The second heavy-hole miniband of a Ge/SiGe superlattice with ten layers in 20.3 nm

At zero in-plane momentum, a heavy hole's envelope u(z) has H = −(d/dz) p (d/dz) + V, with p = (38.1/m) meV nm² for a relative mass m. These model layers repeat without end:

layer | material | d (nm) | V (meV) | m
1 | Si0.3Ge0.7 | 0.8 | 210 | 0.22
2 | Ge | 2.5 | 0 | 0.2
3 | Si0.3Ge0.7 | 2 | 210 | 0.22
4 | Ge | 2 | 0 | 0.2
5 | Si0.3Ge0.7 | 2 | 210 | 0.22
6 | Ge | 3 | 0 | 0.2
7 | Si0.3Ge0.7 | 1.5 | 210 | 0.22
8 | Ge | 2.5 | 0 | 0.2
9 | Si0.3Ge0.7 | 1.5 | 210 | 0.22
10 | Ge | 2.5 | 0 | 0.2

Enclose miniband 2 for all Bloch vectors, in meV.

All bounds are rounded outwards (lower ones down, upper ones up). Widths, gaps and percentages come from the printed bounds.

A free (Neumann) cut lets u jump, so it can only lower the levels. A hard (Dirichlet) one forces u = 0, and can only raise them. Neither leaves any dependence on the Bloch vector. Cutting all ten interfaces leaves boxes with levels V + p(jπ/d)², from j = 0 if free and j = 1 if hard. Here p ≈ 173.2, 190.5, 173.2, 190.5, 173.2, 190.5, 173.2, 190.5, 173.2, 190.5 and pπ²/d² ≈ 2671, 301, 427, 470, 427, 209, 760, 301, 760, 301. Rounded outwards, the free levels start 0, 0, 0 and the hard ones 209, 301, 301.

Cutting through the middles of layers 1, 3, 5, 7 and 9 leaves five wells.

between layers | lowest free levels ≥ | lowest hard levels ≤
1 and 3 | 56.9 | 135.7
3 and 5 | 85.6 | 143.4
5 and 7 | 56.0, 209.4 | 93.5, 369.3
7 and 9 | 62.8 | 126.4, 502.3
9 and 1 | 53.2, 255.6 | 145.8

Sorted, these put miniband 2 in [56.0, 126.4] and miniband 3 above 56.9, which doesn't separate them.

Each level is certified by a count. A layer's solution with end values u and w gives ⟨H − E⟩ = a(u² + w²) − 2buw, where q = √(|E − V|/p), a = pq cot qd and b = pq/sin qd (hyperbolic if E < V). Adding these forms gives an exact Schur complement, a cyclic matrix in which neighbouring interfaces couple by −b (the last by +b if u is antiperiodic). So the levels below E number Σ ⌊qd/π⌋, over layers with E > V, plus that matrix's negative pivots (Wittrick–Williams).

By Floquet theory the bottom of miniband 2 is the second antiperiodic level. At E = 65.4, with p and q unrounded in the later columns:

layer | E − V | q | qd | a | b
1 | −144.6 | 0.9138 | 0.731 | 253.730 | 198.335
2 | 65.4 | 0.5859 | 1.465 | 11.874 | 112.248
3 | −144.6 | 0.9138 | 1.828 | 166.649 | 52.247
4 | 65.4 | 0.5859 | 1.172 | 47.053 | 121.131
5 | −144.6 | 0.9138 | 1.828 | 166.649 | 52.247
6 | 65.4 | 0.5859 | 1.758 | −21.117 | 113.598
7 | −144.6 | 0.9138 | 1.371 | 180.064 | 85.912
8 | 65.4 | 0.5859 | 1.465 | 11.874 | 112.248
9 | −144.6 | 0.9138 | 1.371 | 180.064 | 85.912
10 | 65.4 | 0.5859 | 1.465 | 11.874 | 112.248

From the interface before layer 1, the diagonal is 265.604, 265.604, 178.523, 213.702, 213.702, 145.532, 158.947, 191.938, 191.938, 191.938 and the corner entry 112.248. These rounded entries have pivots 266, 118, 71.3, 175, 130, 125, 55.3, 58.5, −23.3, 22.1, of the same signs as the exact ones, so the count is 0 + 1 = 1 and the bottom is above 65.4.

The top of miniband 2 is the second periodic level. At E = 67.5:

layer | E − V | q | qd | a | b
1 | −142.5 | 0.9071 | 0.726 | 253.21 | 198.58
2 | 67.5 | 0.5953 | 1.488 | 9.39 | 113.78
3 | −142.5 | 0.9071 | 1.814 | 165.67 | 52.60
4 | 67.5 | 0.5953 | 1.191 | 45.33 | 122.12
5 | −142.5 | 0.9071 | 1.814 | 165.67 | 52.60
6 | 67.5 | 0.5953 | 1.786 | −24.76 | 116.07
7 | −142.5 | 0.9071 | 1.361 | 179.22 | 86.26
8 | 67.5 | 0.5953 | 1.488 | 9.39 | 113.78
9 | −142.5 | 0.9071 | 1.361 | 179.22 | 86.26
10 | 67.5 | 0.5953 | 1.488 | 9.39 | 113.78

From the interface before layer 1, the diagonal is 262.60, 262.60, 175.06, 211.00, 211.00, 140.91, 154.46, 188.61, 188.61, 188.61 and the corner entry −113.78. These rounded entries have pivots 263, 112, 59.9, 165, 121, 118, 40.2, 3.7, −3298, −7.3, of the same signs as the exact ones, so the count is 0 + 2 = 2 and the top is below 67.5.

Bisecting on the same count gives the levels for each choice of cut:

cut at | bottom ≥ | top ≤ | excess over the last row's width | time
every interface | 0 | 301 | 1.5×10⁴% | –
every barrier | 56.0 | 126.4 | 3492% | 0.4 s
middle of layer 1 only | 61.8 | 86.4 | 1155% | 0.2 s on average
middle of layer 2 only | 65.1 | 78.2 | 568% | –
middle of layer 3 only | 65.35 | 68.11 | 41% | –
middle of layer 4 only | 65.26 | 67.63 | 21% | –
middle of layer 5 only | 63.41 | 71.40 | 308% | –
middle of layer 6 only | 64.9 | 84.7 | 910% | –
middle of layer 7 only | 60.6 | 80.1 | 895% | –
middle of layer 8 only | 61.24 | 70.08 | 351% | –
middle of layer 9 only | 61.57 | 67.73 | 214% | –
middle of layer 10 only | 61.7 | 82.2 | 946% | –
no cut | 65.46 | 67.42 | – | 0.2 s

The free cut in layer 7 loses about 4.9 at the bottom. Adding γu² just after it and subtracting γu² just before it changes nothing in the uncut crystal, but makes the bound 63.73 at γ = −33, 65.46 at γ = −65 and 62.71 at γ = −130 meV nm. These γ are chosen from the uncut crystal's edge state, as about half, once and twice its p(du/dz)/u ≈ −65.5 there.

With no cut, the bottom is also at most 65.47 and the top at least 67.41, so the width lies in [1.94, 1.96]. Miniband 1 ends in [59.42, 59.43], so the gap below lies in [6.03, 6.05]. Miniband 3 starts in [88.17, 88.18], so the gap above lies in [20.75, 20.77].